The magnetization curve of a spin-(½, ½, 1) Heisenberg strip with three sites, one square and three pentagons per cell

Each cell n ∈ ℤ has spins aₙ, bₙ and cₙ of lengths ½, ½ and 1 (ħ = 1), and

H = H₀ − h Sᶻ_total, with H₀ = Σₙ [aₙ·bₙ + bₙ·aₙ₊₁ + aₙ·cₙ + cₙ·aₙ₊₂ + cₙ·cₙ₊₁].

Bound M, the ground state's Sᶻ per cell, for h ≥ 0.

Bounds on energies, M and h are rounded outwards (lower ones down, upper ones up). Widths come from the printed bounds.

Let e(h) be the ground-state energy per cell. At h = 4.5, the translates of

K = a₂·b₂ + b₂·a₃ + a₂·c₂ + c₁·a₃ + c₁·c₂ − 2.25 aᶻ₂ − 2.25 aᶻ₃ − 4.5 bᶻ₂ − 2.25 cᶻ₁ − 2.25 cᶻ₂

add up to H. The lowest sectors of K begin at −5.763 for total Sᶻ = ½ (18 states), −6.851 for 3/2 (12), −(25 + 2√3)/4 ≈ −7.11603 for 5/2 (5) and −6.5 for 7/2 (1). So e(4.5) ≥ −7.117.

Below, L ≤ e comes in the same way from clusters of up to eight spins, with the best added operator that cancels between translates. These are separate certificates, which are not printed, and L(4.5) = −6.913 improves on the bound from K. A matrix-product state with ⟨H₀⟩ ≤ ε and magnetization m (both rounded safely) gives e ≤ U = ε − hm, rounded up. Reversing all spins shows that M ≥ 0 for h > 0. A ground state at h is a trial state at h′, so (h′ − h)M ≤ U(h) − L(h′), and the best h′ on each side gives the last column. A cluster certificate proves M = 2 for h > 5.733.

h | ε | m | U | L | proved M
0 | −2.7754 | 0.1979 | −2.7754 | −2.984 | within ±0.58
0.5 | −2.7419 | 0.4272 | −2.9555 | −3.11 | 0 to 0.69
1 | −2.6596 | 0.5378 | −3.1974 | −3.35 | 0.21 to 0.81
1.5 | −2.5052 | 0.6605 | −3.4959 | −3.638 | 0.38 to 0.97
2 | −2.2587 | 0.8011 | −3.8609 | −4.002 | 0.51 to 1.10
2.5 | −1.9173 | 0.9526 | −4.2988 | −4.458 | 0.66 to 1.26
3 | −1.4893 | 1.1082 | −4.8139 | −4.96 | 0.81 to 1.40
3.5 | −0.99 | 1.2619 | −5.4066 | −5.558 | 0.94 to 1.51
4 | −0.4292 | 1.4115 | −6.0752 | −6.224 | 1.11 to 1.67
4.5 | 0.1948 | 1.5584 | −6.818 | −6.913 | 1.26 to 1.76
5 | 0.8819 | 1.703 | −7.6331 | −7.745 | 1.44 to 1.87
5.5 | 1.6878 | 1.8562 | −8.5213 | −8.578 | 1.60 to 1.96
6 | 2.5 | 2 | −9.5 | −9.5 | 2

The trial magnetization rises at every step of this grid until it saturates.

At h = 3, the rows 2 and 4.5 give (−4.002 + 4.8139)/1 ≤ M ≤ (−4.8139 + 6.913)/1.5. That interval depends on the cluster (a run of sites in the order a₁, b₁, c₁, a₂, …) as follows.

best of up to three clusters of each length, by the sum of both L | L(2) | L(4.5) | M(3) | width, as a part of saturation | time
c₁…a₃ | −4.538 | −7.117 | 0.27 to 1.54 | 64% | 0.2 s
b₁…a₃ | −4.515 | −7.117 | 0.29 to 1.54 | 63% | 0.3 s
c₁…c₃ | −4.124 | −6.946 | 0.68 to 1.43 | 38% | 0.7 s
first table (up to 8 spins) | −4.002 | −6.913 | 0.81 to 1.40 | 30% | 3 s

The rounded table can't prove an exactly flat plateau, but it limits how wide one can be. A state of magnetization M has ⟨H₀⟩ ≥ L + hM for every row of the first table. To be a ground state it must lie at or below every trial energy, which is possible only between the fields listed here for chosen values of M.

M | ⟨H₀⟩ ≥ | lowest h | highest h
0 | −2.984 | 0 | (−2.7419 + 2.984)/0.4272 ≤ 0.57
1 | −1.958 | (−1.958 + 2.5052)/(1 − 0.6605) ≥ 1.61 | (−0.99 + 1.958)/(1.2619 − 1) ≤ 3.70